Is there a gap in a qutrit chain with the moves 01 ↔ 10 and 12 ↔ 21?

Each site of an infinite chain has the states |0⟩, |1⟩, |2⟩, and H = Σhᵢ, where hᵢ acts on 2 consecutive sites as P₁ + P₂ + P₃, with orthogonal projectors on
P₁: |01⟩ − 2|10⟩
P₂: 3|12⟩ + 2|21⟩
P₃: the span of |02⟩, |11⟩, |20⟩
Bound Δ, the infimum of the positive spectrum over all finite defects and domain walls between zero-energy states.

All bounds are rounded outwards (lower ones down, upper ones up). The percentage width comes from the printed bounds, as does the percentage after “at least”, which is rounded down.

The moves conserve the counts N(1) and N(2). Up to period 3, the repeating patterns on which no term acts are 0 and 2.

Upper bounds. H maps a finite defect in such patterns only to other shapes and positions of it, and any positive level among these is at least Δ (z is the Bloch phase per step, tried at ±1). A search of hundreds of defects for low levels gave these examples:
- …000 1 000… only hops, in steps of 1. On it 5H = 5 − 2z − 2z⁻¹. At z = 1 this is 1/5.
- …222 1 222… only hops, in steps of 1. On it 13H = 13 + 6z + 6z⁻¹. At z = −1 this is 1/13.

On 3 sites, h₁+h₂ splits the strings on which it acts into connected classes:
001 010 100: [[1,−2,0], [−2,5,−2], [0,−2,4]]/5, eigenvalues 0, 3/5, 7/5
002 (and 3 more with this spectrum): 1
011 101 110: [[6,−2,0], [−2,5,−2], [0,−2,9]]/5, eigenvalues 3/5, 7/5, 2
012 021 102: [[58,30,−26], [30,85,0], [−26,0,117]]/65, characteristic polynomial (x − 2)(65x² − 130x + 49), eigenvalues (65 − 4√65)/65, (65 + 4√65)/65, 2
020 (and 2 more with this spectrum): 2
112 121 211: [[22,6,0], [6,13,6], [0,6,17]]/13, eigenvalues 7/13, 19/13, 2
120 201 210: [[110,0,30], [0,78,−26], [30,−26,72]]/65, characteristic polynomial (x − 2)(65x² − 130x + 56), eigenvalues (65 − 3√65)/65, (65 + 3√65)/65, 2
122 212 221: [[9,6,0], [6,13,6], [0,6,4]]/13, eigenvalues 0, 7/13, 19/13

A short certificate, checked exactly, is M = {h₁,h₂} + ΣᵢΣ_P aᵢ(P) Pᵢ ≥ 0, where h = ΣP:
projector | a₁, a₂ | 1 − Σa
P₁ | 0.7, 0.25 | 0.05
P₂ | 0.44, 0.51 | 0.05
P₃ | 0.48, 0.47 | 0.05
The anticommutators have total weight 1 at distance 1, as in H², and farther terms commute and have products ≥ 0. So the translates of M add up to at most H² − 0.05H, and Δ ≥ 0.05. On each class of connected states on which a term acts, M is
001 010 100: [[5,−18,16], [−18,66,−60], [16,−60,56]]/100, eigenvalues 0, 1/100, 63/50
002 (and 1 more with this spectrum): 47/100
011 101 110: [[101,−76,16], [−76,93,−82], [16,−82,228]]/100, eigenvalues 0.0861, 1.33, 2.80
012 021 102: [[1001,1026,−1244], [1026,1628,−240], [−1244,−240,3419]]/1300, eigenvalues 0.000793, 1.49, 3.16
020 (and 2 more with this spectrum): 59/20
022 (and 1 more with this spectrum): 12/25
112 121 211: eigenvalues 0.00193, 1.35, 2.97
120 201 210: [[2807,−240,1344], [−240,1209,−810], [1344,−810,1076]]/1300, eigenvalues 0.0130, 1.06, 2.84
122 212 221: [[5148,8832,3600], [8832,15455,6378], [3600,6378,2652]]/16900, eigenvalues 0, 0.00654, 1.37

Lower bounds. Let εₘ be the least nonzero level of m consecutive terms with open ends. Terms more than 1 apart commute, so their products are ≥ 0, and ‖h‖ ≤ 1. Squaring the block and adding its translates, as Knabe did, then gives Δ ≥ (mεₘ − 1)/(m − 1). Gosset and Mozgunov's weights j(m + 1 − j) on the terms give (25/18)(ε₃ − 3/10) at m = 3. More flexibly, a semidefinite program makes Σᵢⱼhᵢhⱼ/(m − |i − j|) − γΣhᵢ/m + Y⊗1 − 1⊗Y ≥ 0 on the block, where Y acts on the excited states of m − 1 terms, within each class of strings that they connect. Over all translates Y cancels and only distant products are missing, so H² ≥ γH and Δ ≥ γ.
m | largest matrix | εₘ ≥ | in the class of | Knabe | Gosset–Mozgunov | unknowns in Y | γ | seconds
2 | 3 | 0.5038 | 012 | 0.0076 | 0.0076 | 5 | 0.0769230 | 0.05
3 | 6 | 0.3472 | 1122 | 0.0208 | 0.0655 | – | not run | 0.02
4 | 10 | 0.2532 | 11222 | 0.00426 | 0.0633 | – | not run | 0.05
5 | 20 | 0.2005 | 112222 | 0.000625 | 0.0630 | – | not run | 0.08
6 | 35 | 0.1683 | 1122222 | 0.00196 | 0.0634 | – | not run | 0.2
7 | 70 | 0.1471 | 11222222 | 0.00495 | 0.0637 | – | not run | 0.5

What mattered at m = 2. Each version of that inequality is limited by a worst block state (uncertified), whose products at distance 0, 1, … add up to about the best γ, in units of its energy.
version | % of its energy in the leading parts of h | products by distance | γ
Y = 0 | P₃: 59, P₂: 37, P₁: 4 | 1.0000, −0.9923 | 0.00772
full | P₂: 100 | 1.0000, −0.9231 | 0.0769230

So 0.0769230 ≤ Δ ≤ 1/13, a width of under 0.001% of the upper bound. The level ε₇ exceeds Δ by at least 91%.